Stability against breakup of a biexciton with hole masses 5 and 1 and electron masses 2 and 1 in a plane

Four point charges move in a continuous plane, with H = Σ pᵢ²/2mᵢ + Σᵢ<ⱼ qᵢqⱼ/rᵢⱼ and ħ = 1. Particles 1 to 4 have charges +1, −1, +1, −1 and masses 5, 2, 1, 1. E is the bottom of the spectrum, at zero total momentum. Labels such as 12 name groups of particles. Is there a bound state, and by how much?

All bounds are rounded outwards (lower ones down, upper ones up), with T and the required −V rounded up. Percentages come from the printed numbers and, except the first trial function's, are rounded down.

By the HVZ theorem the continuum starts at the lowest breakup into two fragments. A trial energy proves binding only against lower bounds on those. A fragment with no attraction counts as 0, and a pair with attraction −g/r and ν = 1/mᵢ + 1/mⱼ has −2g²/ν. Triples are bounded below by a verified local energy (Barta) or by their pairs. Upper bounds come from Gaussians or from their own breakups. Rounded outwards:
12: g = 1, ν = 0.7, energy [−2.8572, −2.8571]
14: g = 1, ν = 1.2, energy [−1.6667, −1.6666]
23: g = 1, ν = 1.5, energy [−1.3334, −1.3333]
34: g = 1, ν = 2, energy −1
123: [−2.8660, −2.8572], not shown to be below its pair 12
124: [−2.8732, −2.8616], at least 0.15% below its pair 12
134: [−1.6883, −1.6782], at least 0.68% below its pair 14
234: [−1.3772, −1.3697], at least 2.7% below its pair 23

The breakups are:
fragments | their charges | energy
12 + 34 | 0, 0 | [−3.8572, −3.8571]
14 + 23 | 0, 0 | [−3.0001, −2.9999]
124 + 3 | −1, +1 | [−2.8732, −2.8616]
123 + 4 | +1, −1 | [−2.8660, −2.8572]
134 + 2 | +1, −1 | [−1.6883, −1.6782]
234 + 1 | −1, +1 | [−1.3772, −1.3697]
13 + 24 | +2, −2 | 0
The lowest is 12 + 34.

A first trial function is exp(−Σ aᵢⱼrᵢⱼ²), with a₁₂ = 3.2, a₁₄ = 0.0073, a₂₃ = 0.0047, a₃₄ = 0.39 and the rest zero. Its kinetic energy is Σaν ≈ (3.2 × 0.7 + 0.0073 × 1.2 + 0.0047 × 1.5 + 0.39 × 2) ≈ 3.04. Each ⟨1/r⟩ is √(2π/Ω), where Ω is the pair's resistance in a network of conductances aᵢⱼ: Ω₁₂ = 0.3122, Ω₁₃ = 84.32, Ω₁₄ = 83.77, Ω₂₃ = 84.39, Ω₂₄ = 83.84, Ω₃₄ = 2.545. The potential energy is −4.486 + 0.2730 − 0.2739 − 0.2729 + 0.2738 − 1.571 ≈ −6.06. The total, about −3.02, is 22% short of −3.8572.

Sums of such Gaussians, with every aᵢⱼ locally optimized as a random search adds terms, under a growing cap on their widths, give in ball arithmetic the upper bounds U. Margins are relative, and rounded down.
Gaussians | U | margin below −3.8572 | seconds
1 | −3.02 | −21.8% | 0.05
3 | −3.64 | −5.64% | 0.2
8 | −3.82 | −0.965% | 0.5
20 | −3.8890 | 0.824% | 1
60 | −3.9266 | 1.79% | 2.6
200 | −3.9311 | 1.91% | 9.8

U first passes −3.8572 with 20 Gaussians. The system is bound, by at least 0.0739. A separate splitting of H into triples gives E ≥ −4.443, so the binding energy is at most 0.586.

In the last trial state (⟨1/r⟩ is rounded so as to raise the energy, and ⟨r⟩ is uncertified):
pairs | qᵢqⱼ | ⟨1/r⟩ | ⟨r⟩ | ⟨r⟩ of the pair alone
12 | −1 | 5.3039 | 0.395 | 0.350
13 | +1 | 1.0926 | 1.59 | –
14 | −1 | 1.5008 | 1.51 | 0.600
23 | −1 | 1.3323 | 1.57 | 0.750
24 | +1 | 1.1306 | 1.59 | –
34 | −1 | 1.9483 | 1.01 | 1.00
Its potential energy is thus V ≤ −7.8621, and its kinetic energy is found to be T ≤ 3.8764/m₁ + 3.7122/m₂ + 0.61258/m₃ + 0.68726/m₄. For other masses the same state, best dilated, gives E ≤ −V²/(4T). That proves binding if it's below each breakup whose fragments don't have opposite charges, since a 1/r tail binds any that do. For example:
change | T | E ≤ | those breakups ≥ | verdict
m₁ × 0.8 | 4.1251 | −3.746 | −3.667 (12 + 34) | bound
m₁ × 1.25 | 3.7762 | −4.092 | −4.031 (12 + 34) | bound
m₂ × 0.8 | 4.3953 | −3.515 | −3.425 (12 + 34) | bound
m₂ × 1.25 | 3.5600 | −4.340 | −4.334 (12 + 34) | bound
m₃ × 0.8 | 4.0844 | −3.783 | −3.747 (12 + 34) | bound
m₃ × 1.25 | 3.8088 | −4.057 | −3.969 (12 + 34) | bound
m₄ × 0.8 | 4.1031 | −3.766 | −3.747 (12 + 34) | bound
m₄ × 1.25 | 3.7938 | −4.073 | −3.969 (12 + 34) | bound
At the original masses it's enough that −V ≥ 7.7882 > √(4 × 3.9313 × 3.8572). The repulsions add up to at most 2.224 and can only raise thresholds, so they could all be 3.3% stronger.